Eight strictly correlated electrons in a Gaussian cloud

In continuous three-dimensional space, eight electrons have a density ρ ∝ exp(−r²). Pairs at distance d repel with w = exp(−d/2)/d. V is the least mean repulsion of any plan, a joint distribution of the 8 positions with density ρ.

Bounds on V are rounded outwards (lower ones down, upper ones up), and percentages come from the printed numbers unless stated otherwise.

A first bound uses only ∫r²ρ = 8·1.5 = 12. As Σ_{i<j} d² = 8Σ|r_i|² − |Σr_i|², the mean d² of the 28 pairs is at most (2/7)·12 ≈ 3.429, and since w is falling and convex in d², V is at least 28 times w at that d²: V ≥ 5.99.

Upper bounds. The mean number N(r) within r is 1, 2, … at r = 0.588, 0.779, 0.936, 1.09, 1.25, 1.43, 1.69. Cut ρ into 1600 thin shells of equal weight, deal them into 200 equally likely configurations, optimize each one's angles and rotate it at random. Placing electrons at N(r) = t, 1 + t, 2 + t, … for 0 < t < 1 gives V ≤ 8.2067, the zigzag t, 2 − t, 2 + t, 4 − t, 4 + t, … gives 8.1470, and annealing the deal gives 8.1342 (12 s).

Lower bounds. Suppose w ≥ g = u(r) + u(r′) + Σ_{l≤L} K_l(r, r′) P_l(cos θ) at all radii and mutual angles θ, where each kernel K_l is positive semidefinite. Summed over all pairs and self-pairs, its term is a sum of squared multipole moments, which average at least those of ρ (zero for l > 0). So V ≥ 7∫ρu + ½∬ρρK₀ − ½Σ∫ρK_l(r, r). A semidefinite program finds g in 18 radial splines, and interval arithmetic checks it everywhere, lowering it slightly where needed. Gaps to the best plan are relative to its repulsion:
L | unknowns | V ≥ | gap | time | g at r = r′ = 1.1
0 | 171 | 4.9817 | 39% | 5 s | 0.151
1 | 342 | 7.6784 | 5.6% | 7 s | 0.291 + 0.204 cos θ
2 | 513 | 8.0841 | 0.62% | 8 s | 0.339 + 0.277 cos θ + 0.089 P₂
3 | 684 | 8.1180 | 0.20% | 11 s | 0.362 + 0.315 cos θ + 0.134 P₂ + 0.029 P₃
4 | 855 | no gain | 0.20% | 12 s | 0.362 + 0.315 cos θ + 0.134 P₂ + 0.029 P₃
Terms of g under 0.0005 in size are left out.

So 8.1180 ≤ V ≤ 8.1342. What follows is uncertified. In the best plan, multipole fluctuations account for 4% of the unrounded gap (l = 0), 25% (l = 1), 14% (l = 2) and 2% (l = 3). The rest is any other l, w − g on the plan's pairs, and discretization.

The bound's derivative approximates the Kantorovich potential v = δV/δρ; a trap −v would balance the repulsion. The last three columns are averages over the best plan, for an electron at r and for the count within r:
r | N(r) | ρ | v − v(2.2) | outward force | distance to nearest neighbour | count's variance
0.33 | 0.20 | 1.3 | 2.86 | 1.2 | 1.1 | 0.16
0.49 | 0.61 | 1.1 | 2.63 | 1.6 | 1.1 | 0.24
0.66 | 1.34 | 0.93 | 2.32 | 1.9 | 1.1 | 0.24
0.8 | 2.13 | 0.76 | 2.04 | 2.0 | 1.1 | 0.72
0.92 | 2.89 | 0.62 | 1.80 | 1.9 | 1.1 | 0.37
1 | 3.42 | 0.53 | 1.64 | 1.9 | 1.2 | 0.42
1.1 | 4.08 | 0.43 | 1.45 | 1.9 | 1.2 | 0.17
1.3 | 5.31 | 0.27 | 1.09 | 1.7 | 1.2 | 0.48
1.4 | 5.84 | 0.20 | 0.925 | 1.6 | 1.2 | 0.84
1.6 | 6.69 | 0.11 | 0.632 | 1.4 | 1.3 | 0.29
1.9 | 7.48 | 0.039 | 0.275 | 1.1 | 1.6 | 0.25
2.2 | 7.83 | 0.011 | 0 | 0.82 | 1.9 | 0.14

How closely the rounded series for g follow w at r = r′ = 1.1 (rounded and not yet lowered, they can slightly exceed it):
θ | w | L = 1 | L = 2 | L = 3
15° | 3.017 | 0.488 | 0.687 | 0.810
30° | 1.321 | 0.468 | 0.635 | 0.728
45° | 0.780 | 0.435 | 0.557 | 0.613
60° | 0.524 | 0.393 | 0.466 | 0.490
75° | 0.382 | 0.344 | 0.375 | 0.380
90° | 0.295 | 0.291 | 0.295 | 0.295
105° | 0.239 | 0.238 | 0.232 | 0.237
120° | 0.202 | 0.189 | 0.189 | 0.200
150° | 0.163 | 0.114 | 0.155 | 0.164
180° | 0.151 | 0.087 | 0.151 | 0.152

Each program's dual is a relaxed pair distribution. In any plan 8 + 2⟨Σ_{i<j} P_l(cos θ)⟩ is a mean square, but these distributions need to keep it nonnegative only for l ≤ L:
l | L = 1 | L = 2 | L = 3 | plan
1 | 0.3 | 0.5 | 0.3 | 0.03
2 | −15 | 0.9 | 1.2 | 1.5
3 | 18 | −5 | 0.5 | 0.1
4 | 22 | 31 | 20 | 18
5 | −1.2 | 1.0 | 8 | 0.4
6 | 1.2 | 14 | 11 | 15

Some of the plan's configurations, as radii and angles from the outermost, with their repulsion before rounding:
2.4 at 0°, 1.3 at 124°, 1.3 at 122°, 1.2 at 120°, 0.94 at 60°, 0.92 at 58°, 0.91 at 57°, 0.26 at 178°: repulsion 7.99
2.1 at 0°, 1.4 at 124°, 1.4 at 121°, 1.2 at 112°, 0.94 at 68°, 0.83 at 59°, 0.81 at 56°, 0.38 at 176°: repulsion 8.12
1.9 at 0°, 1.5 at 128°, 1.4 at 120°, 1.2 at 103°, 1.0 at 77°, 0.80 at 60°, 0.70 at 52°, 0.46 at 176°: repulsion 8.15
1.8 at 0°, 1.6 at 131°, 1.4 at 117°, 1.1 at 97°, 1.0 at 83°, 0.79 at 63°, 0.63 at 49°, 0.51 at 178°: repulsion 8.16
1.8 at 0°, 1.7 at 133°, 1.4 at 112°, 1.1 at 96°, 1.0 at 84°, 0.82 at 68°, 0.57 at 45°, 0.56 at 178°: repulsion 8.15